Two-electron density-matrix bounds for the propargyl radical (H₂CCCH), (11e, 11o)

The model geometry is planar C2v, with these bond lengths in Å: C1–C2 1.37; C2–C3 1.23; C1–H1, C1–H2 1.09; C3–H3 1.07. Angles: C1–C2–C3 180°, C2–C3–H3 180°, H1–C1–C2 121°. H is the Coulomb Hamiltonian of 11 electrons in the 11 natural orbitals of a ²B₁ CASSCF/cc-pVDZ solution, with 5 inner orbitals (5 a₁) kept full. This finite model is defined by its integrals in double precision, and its lower bounds say nothing about the continuum.

Orbitals (C2v labels; main atomic weights):
1 (a₁): σ(C2–C3); C2 2p 29%, C3 2p 29%, C2 2s 20%
2 (a₁): σ(C1–H1, C1–H2); H1/H2 1s 43%, C1 2s 30%
3 (b₂): σ(C1–H1, C1–H2); C1 2p 56%, H1/H2 1s 41%
4 (b₂): in-plane π(C2–C3); C3 2p 51%, C2 2p 46%
5 (b₁): π(C–C); C2 2p 50%, C3 2p 37%
6 (b₁): nonbonding π; C1 2p 74%, C3 2p 25%
7 (b₂): in-plane π*(C2–C3); C3 2p 48%, C2 2p 48%
8 (b₁): π*(C–C); C2 2p 50%, C3 2p 37%
9 (a₁): σ*(C1–H1, C1–H2); H1/H2 1s 52%, C1 2s 32%
10 (a₁): σ*(C2–C3); C2 2s 35%, C3 2s 34%, C2 2p 11%
11 (b₂): σ*(C1–H1, C1–H2); H1/H2 1s 52%, C1 2p 41%

The determinant Φ with occupations |22222100000⟩ and unpaired spins up lies at −115.2393 hartree. E is H's lowest doublet eigenvalue, in millihartree (mEh) from there, and −E will be called the correlation energy. How closely does each positivity condition bound E, and what does it forbid?

Energy bounds are rounded outwards (lower ones down, upper ones up). The gaps and percentages that follow come from the printed numbers, and are rounded down where marked ≥.

⟨H⟩ is linear in the one- and two-electron density matrices (the moments), so its minimum under conditions that every state obeys is a lower bound, here certified in interval arithmetic. The minimizing moments are called the optimum. With annihilators a, occupations n = a†a and their total N, ⟨B†B⟩ ≥ 0 for any linear combination B of monomials aa (D), a†a† (Q) or a†a (G). For aaa (T1) or a†aa (T2), the three-electron terms cancel in ⟨B†B + BB†⟩ ≥ 0. With S_z = S = 1/2, the sum rules are ⟨X(N↑ − 6)⟩ = ⟨X(N↓ − 5)⟩ = ⟨XS₊⟩ = 0 for X = 1 or a†a. They fix 15 ↑↑, 30 ↑↓ and 10 ↓↓ electron pairs, and 10, 30 and 15 hole pairs. The 2,865 distinct moments fill blocks of these sizes.
operators | A₁ | A₂ | B₁ | B₂
D, Q, ΔS_z = 0 | 41 | 24 | 24 | 32
D, Q, ΔS_z = ±1 | 15 | 12 | 12 | 16
G, ΔS_z = 0 | 82 | 48 | 48 | 64
G, ΔS_z = ±1 | 41 | 24 | 24 | 32
T1, ΔS_z = ±1/2 | 160 | 144 | 141 | 160
T1, ΔS_z = ±3/2 | 40 | 48 | 37 | 40
T2, ΔS_z = ±1/2 | 524 | 432 | 456 | 524
T2, ΔS_z = ±3/2 | 160 | 144 | 141 | 160

H couples Φ by V = 91 mEh to a function with occupations |22221101000⟩ that lies Δ = 533 above it, so those two alone reach about Δ/2 − √(V² + Δ²/4) = −15. Full CI (26,144 ²B₁ functions) gives a state Ψ with the leading weights |22222100000⟩ 0.896, |22221101000⟩ 0.019, |22202120000⟩ 0.016, |22211111000⟩ 0.012, |22220102000⟩ 0.0088, |21122100101⟩ 0.0061 and occupations 1.982, 1.980, 1.978, 1.936, 1.934, 1.002, 0.064, 0.064, 0.022, 0.019, 0.018. Ψ proves E ≤ −149.791 and is numerically exact, so a lower bound's gap to that is its own slack. Among cheaper upper bounds, CISD (276 functions) gives −137.3, CISDT (1,876 functions) gives −140.9 and CISDTQ (6,914 functions) gives −149.34, with excitations counted by orbital occupations.

In the ladder, Pauli caps each spin orbital at one electron. An eigenvalue is the least value of a condition's mean square over B with coefficients of norm 1, and the last column has those below −10⁻⁵ of the next two conditions, at each optimum.
conditions | E ≥ | gap | gap over −E | seconds | eigenvalues
D | −11792 | 11642.209 | 7772% | 15 | Q −4.5, G −25
D+Pauli | −7737 | 7587.209 | 5065% | 14 | Q −1.0, G −8.8
DQ | −2950 | 2800.209 | 1869% | 14 | G −3.8, T1 −0.50
DG | −175.5 | 25.709 | 17% | 17 | Q −0.028, T1 −0.029
DQG | −169.77 | 19.979 | 13% | 19 | T1 −0.010, T2 −0.019
DQG+T1 | −157.91 | 8.119 | 5.4% | 37 | T2 −0.0061
DQG+T2 | −150.706 | 0.915 | 0.61% | 304 | –
DQG+T1+T2 | −150.706 | 0.915 | 0.61% | 259 | –

D alone lets orbital 1 [σ(C2–C3)] hold 5.40 electrons, and Pauli closes 35% of the D gap.

The D+Pauli optimum violates Q, for example on orbitals 1 [σ(C2–C3)] and 6 [nonbonding π]. For B = a†₁↑a†₆↑, B†B = (1−n₁↑)(1−n₆↑) = 1 − n₁↑ − n₆↑ + n₁↑n₆↑ has the rounded mean 0.000 in Ψ, but −0.973 in that optimum. In all, Q closes 63% of the D+Pauli gap. Imposing this inequality alone gives E ≥ −7727, or 0.2% of the gain from Q. All of Q on these 2 orbitals gives E ≥ −7327, or 8.6% of that gain.

The DQ optimum violates G, for example on orbitals 5 [π(C–C)] and 6 [nonbonding π]. For B = a†₆↓a₅↓, B†B = n₅↓(1−n₆↓) = n₅↓ − n₅↓n₆↓ has the mean 0.955 in Ψ, but −0.739 in that optimum. In all, G closes 99.3% of the DQ gap. Imposing this inequality alone gives E ≥ −2947, or 0.1% of the gain from G. All of G on these 2 orbitals gives E ≥ −2937, or 0.5% of that gain.

The DG optimum violates Q, for example on orbitals 4 [in-plane π(C2–C3)] and 7 [in-plane π*(C2–C3)]. Take B₁ = a†₇↑a†₇↓ and B₂ = a†₄↑a†₄↓.
rounded mean of | Ψ | DG
B₁†B₁ = (1−n₇↑)(1−n₇↓) = 1 − n₇↑ − n₇↓ + n₇↑n₇↓ | 0.954 | 0.949
B₂†B₂ = (1−n₄↑)(1−n₄↓) = 1 − n₄↑ − n₄↓ + n₄↑n₄↓ | 0.019 | 0.017
B₁†B₂ = a₇↓a₇↑a†₄↑a†₄↓ = a†₄↑a†₄↓a₇↓a₇↑ | −0.130 | −0.145
In the last column the cross term's size exceeds the Cauchy–Schwarz limit √(0.949×0.017) = 0.127. For B = B₁ + 6B₂, ⟨B†B⟩ = 0.949 + 36×0.017 − 12×0.145 = −0.179, against 0.078 in Ψ. In all, Q closes 22% of the DG gap. Imposing this 2×2 block alone gains next to nothing. All of Q on these 2 orbitals gains next to nothing.

The DQG optimum violates T1, for example on orbitals 1 [σ(C2–C3)], 4 [in-plane π(C2–C3)] and 9 [σ*(C1–H1, C1–H2)]. For B = a₉↑a₄↓a₁↓ (braces are anticommutators), {B†, B} = n₁↓n₄↓n₉↑ + (1−n₁↓)(1−n₄↓)(1−n₉↑) = 1 − n₁↓ − n₄↓ − n₉↑ + n₁↓n₄↓ + n₁↓n₉↑ + n₄↓n₉↑ has the mean 0.012 in Ψ, but −0.003 in that optimum. In all, T1 closes 59% of the DQG gap. Imposing this inequality alone gains next to nothing. All of T1 on these 3 orbitals gains next to nothing.

The DQG optimum violates T2, for example on orbitals 1 [σ(C2–C3)], 6 [nonbonding π] and 10 [σ*(C2–C3)]. For B = a†₆↑a₁₀↑a₁↑, {B†, B} = n₁↑(1−n₆↑)n₁₀↑ + (1−n₁↑)n₆↑(1−n₁₀↑) = n₆↑ − n₁↑n₆↑ + n₁↑n₁₀↑ − n₆↑n₁₀↑ has the mean 0.002 in Ψ, but −0.002 in that optimum. In all, T2 closes 95% of the DQG gap. Imposing this inequality alone gives E ≥ −169.73, or 0.2% of the gain from T2. All of T2 on these 3 orbitals gives E ≥ −169.57, or 1.0% of that gain.

The DQG+T1 optimum violates T2, for example on orbitals 1 [σ(C2–C3)], 4 [in-plane π(C2–C3)], 5 [π(C–C)], 6 [nonbonding π], 7 [in-plane π*(C2–C3)] and 8 [π*(C–C)]. Take B₁ = a†₆↓a₆↑a₅↑, B₂ = a†₄↓a₇↑a₅↑, B₃ = a†₅↓a₈↑a₅↑ and B₄ = a†₁↓a₈↑a₁↑, with {B₁†, B₄} = {B₂†, B₄} = 0.
rounded mean of | Ψ | DQG+T1
{B₁†, B₁} = n₅↑n₆↑(1−n₆↓) + (1−n₅↑)(1−n₆↑)n₆↓ = n₆↓ + n₅↑n₆↑ − n₅↑n₆↓ − n₆↑n₆↓ | 0.95119 | 0.94923
{B₂†, B₂} = (1−n₄↓)n₅↑n₇↑ + n₄↓(1−n₅↑)(1−n₇↑) | 0.03452 | 0.03930
{B₃†, B₃} = n₅↑(1−n₅↓)n₈↑ + (1−n₅↑)n₅↓(1−n₈↑) | 0.01701 | 0.01616
{B₄†, B₄} = n₁↑(1−n₁↓)n₈↑ + (1−n₁↑)n₁↓(1−n₈↑) | 0.00744 | 0.00836
{B₁†, B₂} = −[n₅↑ + (1−n₅↑)]a†₄↓a†₆↑a₇↑a₆↓ = −a†₄↓a†₆↑a₇↑a₆↓ | −0.02651 | −0.02659
{B₁†, B₃} = −[n₅↑ + (1−n₅↑)]a†₅↓a†₆↑a₈↑a₆↓ = −a†₅↓a†₆↑a₈↑a₆↓ | 0.11260 | 0.11563
{B₂†, B₃} = −[n₅↑ + (1−n₅↑)]a†₅↓a†₇↑a₈↑a₄↓ = −a†₅↓a†₇↑a₈↑a₄↓ | −0.01010 | −0.01161
{B₃†, B₄} = [n₈↑ + (1−n₈↑)]a†₁↓a†₅↑a₅↓a₁↑ = a†₁↓a†₅↑a₅↓a₁↑ | −0.00182 | −0.00246
For B = B₁ − 2B₂ − 8B₃ − 2B₄, the last column gives ⟨B†B + BB†⟩ = 0.94923 + 4×0.03930 + 64×0.01616 + 4×0.00836 + 4×0.02659 − 16×0.11563 − 32×0.01161 − 32×0.00246 = −0.01985, against 0.13067 in Ψ. In all, T2 closes 89% of the DQG+T1 gap. Imposing this 4×4 block alone gains next to nothing. All of T2 on these 6 orbitals gives E ≥ −157.65, or 3.6% of the gain from T2.

The optima's moments, here and above, are uncertified. In this selection, n with no arrow counts both spins, and S is an orbital's spin.
rounded mean of | Ψ | DQG+T1+T2 | DQG+T1 | DQG | DQ
n₁ | 1.982 | 1.982 | 1.980 | 1.979 | 1.154
n₂ | 1.980 | 1.980 | 1.979 | 1.975 | 1.001
n₃ | 1.978 | 1.978 | 1.974 | 1.974 | 1.006
n₄ | 1.936 | 1.934 | 1.925 | 1.918 | 1.100
n₅ | 1.934 | 1.933 | 1.930 | 1.922 | 1.108
n₆ | 1.002 | 1.002 | 1.006 | 1.009 | 1.001
n₇ | 0.064 | 0.066 | 0.074 | 0.080 | 0.902
n₈ | 0.064 | 0.065 | 0.066 | 0.071 | 0.891
n₉ | 0.022 | 0.023 | 0.025 | 0.027 | 0.994
n₁₀ | 0.019 | 0.019 | 0.020 | 0.021 | 0.851
n₁₁ | 0.018 | 0.019 | 0.020 | 0.023 | 0.992
a†₇↑a†₇↓a₄↓a₄↑ | −0.130 | −0.131 | −0.136 | −0.133 | −0.069
a†₈↑a†₈↓a₅↓a₅↑ | −0.096 | −0.096 | −0.099 | −0.100 | 0.075
a†₁₁↑a†₁₁↓a₃↓a₃↑ | −0.060 | −0.060 | −0.065 | −0.069 | 0.002
S₄·S₇ | −0.013 | −0.013 | −0.013 | −0.012 | 0.034
S₆·S₈ | −0.010 | −0.010 | −0.012 | −0.014 | 0.287

So −150.706 ≤ E ≤ −149.791. CISD provably holds at least 137.3/169.77 ≥ 80.8% of the correlation energy by DQG, and 137.3/150.706 ≥ 91.1% by DQG+T1+T2.